Sum-rule bounds on the frontier π polarizability of methyl methacrylate

Methyl methacrylate, C₅H₈O₂, has the SMILES C=C(C)C(=O)OC, whose order numbers its heavy atoms. Its heavy atoms are held planar, with these (x, y, z) in Å and their images under x → −x: C1 (0, −1.45, 1.28), C2 (0, −0.14, 1.01), C3 (0, 0.93, 2.07), C4 (0, 0.37, −0.39), O5 (0, 1.56, −0.68), O6 (0, −0.61, −1.32), C7 (0, −0.16, −2.69), H on C1 (0, −2.19, 0.49), H on C1 (0, −1.81, 2.30), H on C3 (0.88, 1.58, 1.97), H on C3 (0, 0.49, 3.07), H on C7 (−0.89, 0.45, −2.89), H on C7 (0, −1.06, −3.29). π means odd in x. Ĥ is the Coulomb Hamiltonian of 8 of its 10 valence π electrons (46 electrons in all are frozen) in 8 orbitals: π₂² π₃² π₄² π₅² of Hartree–Fock (RHF) in cc-pVDZ, and the 4 virtual π combinations closest to the STO-3G space. Its rounded integrals define a finite-basis problem, not the continuum one. Energies are in Eh, with totals counted from E(RHF) = −343.743 Eh. The Fock levels are π₂ −0.575 (35% each on C3 and H), π₃ −0.534 (29% on H), π₄ −0.454 (44% on O6), π₅ −0.375 (45% on C1), π₆ 0.191 (34% on C1), π₇ 0.358, π₈ 0.623 (52% on H) and π₉ 0.654. Percentages are uncertified weights of orbitals on atoms (all H together) and, below, of vectors in excitations i → a of the RHF determinant (only the largest are listed).

ψ is the lowest of 1764 ¹A′ states (in Cs). An excited state n, at ω above it, has strength s = |⟨n|Y|ψ⟩|², where Y sums the electrons' coordinates. Bound α_yy = 2Σs/ω, and likewise α_zz, in atomic units, from the sums m_k = Σsωᵏ, which are expectation values in ψ, and a sharp floor under ω. Bounds are rounded outwards. Widths are taken from the printed bounds; other table entries, intermediate steps and diagnostics use unrounded values.

Y takes ψ into 1763 excited ¹A′ states, as 36% π₅ → π₆, 13% π₄ → π₆ and 9.0% π₅ → π₇. The lowest (49% π₅ → π₆) has ω ≥ Δ = 0.382. Both ψ and Δ come from an untimed diagonalization, and are then verified. The sums are m₀ = 5.83249, m₁ = 3.34480, m₂ = 2.16890 and m₃ = 1.58354. Putting every ω at Δ gives Unsöld's α_yy ≤ 2m₀/Δ = 11.665/0.382 ≈ 30.6. The mean is a₁ = m₁/m₀ = 0.57348, so by convexity α_yy ≥ 11.665/0.57348 ≈ 20.3. With the variance b₁² = m₂/m₀ − a₁² ≈ 0.04299, the worst case is a 2×2 matrix with elements a₁, b₁ and a* that has one level at Δ. That needs a* = 0.382 + 0.04299/(0.57348 − 0.382) ≈ 0.6065, so α_yy ≤ 11.665/(0.57348 − 0.04299/0.6065) ≈ 23.3. From m₃ the true element is a₂ ≈ 0.7815, and 11.665/(0.57348 − 0.04299/0.7815) ≈ 22.49 is a lower bound again. In general the sums through m_2k fix k Lanczos steps, and α_yy = 2m₀/(a₁ − b₁²/(a₂ − b₂²/…)). As the derivatives of 1/ω alternate in sign, this is too low when cut off after a_k (Gauss), and too high when closed by the a* that puts a pole at Δ (Radau):
k | a_k | b_k | a* | α_yy ≥ | ≤ | width/middle
1 | 0.5735 | 0.2073 | 0.6065 | 20.3 | 23.3 | 14%
2 | 0.7815 | 0.2271 | 0.6768 | 22.49 | 22.76 | 1.2%
3 | 1.332 | 0.5718 | 0.8813 | 22.624 | 22.677 | 0.23%
4 | 1.461 | 0.6802 | 1.180 | 22.651 | 22.665 | 0.062%
5 | 1.861 | 0.5748 | 0.8673 | 22.6581 | 22.6607 | 0.011%

The 5 steps take 8 ms. At k = 2, Gauss puts the rounded strengths 4.224 at 0.446 and 1.609 at 0.909, and Radau 2.472 at 0.382, 2.608 at 0.625 and 0.752 at 1.025. The uncertified spectrum's main lines are 2.49 at 0.407 (42% π₅ → π₆), 0.439 at 0.520 (47% π₃ → π₆) and 0.786 at 0.542 (26% π₃ → π₆). Radau's pole at Δ gives 57% of its bound, but the real level only 6.2% of α_yy. The upper side has 38% of the unrounded slack. The oscillator strengths sum to 2m₁ = 6.69, against 8 active electrons.

Z takes ψ into 1763 excited ¹A′ states, as 31% π₅ → π₆, 21% π₃ → π₆ and 13% π₄ → π₈. The lowest (49% π₅ → π₆) has ω ≥ Δ = 0.382. Here m₀ = 1.485, so α_zz ≤ 2.971/0.382 ≈ 7.78, and then:
k | a_k | b_k | a* | α_zz ≥ | ≤ | width/middle
1 | 0.5582 | 0.2215 | 0.6604 | 5.32 | 6.14 | 14%
2 | 1.011 | 0.4672 | 1.005 | 5.82 | 5.99 | 2.9%
3 | 1.474 | 0.4307 | 0.7781 | 5.925 | 5.949 | 0.40%
4 | 1.515 | 0.8322 | 1.322 | 5.9362 | 5.9429 | 0.11%

By each table's last row, the difference α_yy − α_zz lies in [16.7152, 16.7245], and its sign is settled at k = 1. At a frequency ν < 0.382, 2/ω becomes 1/(ω − ν) + 1/(ω + ν). At k = 5, the ν² coefficient of α_yy lies in [106.21, 106.50], and α_yy(ν) in:
ν | k = 1 | k = 2 | k = 5
0.11 | [21.1, 24.9] | [23.78, 24.22] | [24.0339, 24.0414]
0.23 | [24.2, 33.2] | [29.6, 31.6] | [30.596, 30.688]
0.34 | [31.3, 87.6] | [49.5, 75.8] | [58.6, 63.9]

Changing C4–O6 from 1.35 Å (moving its two sides rigidly), with new orbitals:
C4–O6 | Δ | m₀ | a₁ | b₁ | α_yy at k = 1 | at k = 5
1.20 Å | 0.403 | 5.847 | 0.5846 | 0.208 | [20.0, 22.7] | [22.2355, 22.2369]
1.50 Å | 0.369 | 5.775 | 0.5657 | 0.208 | [20.4, 23.5] | [22.8122, 22.8162]
1.60 Å | 0.363 | 5.733 | 0.5630 | 0.211 | [20.3, 23.6] | [22.8287, 22.8341]

So α_yy rises at each step from 1.20 Å to 1.60 Å.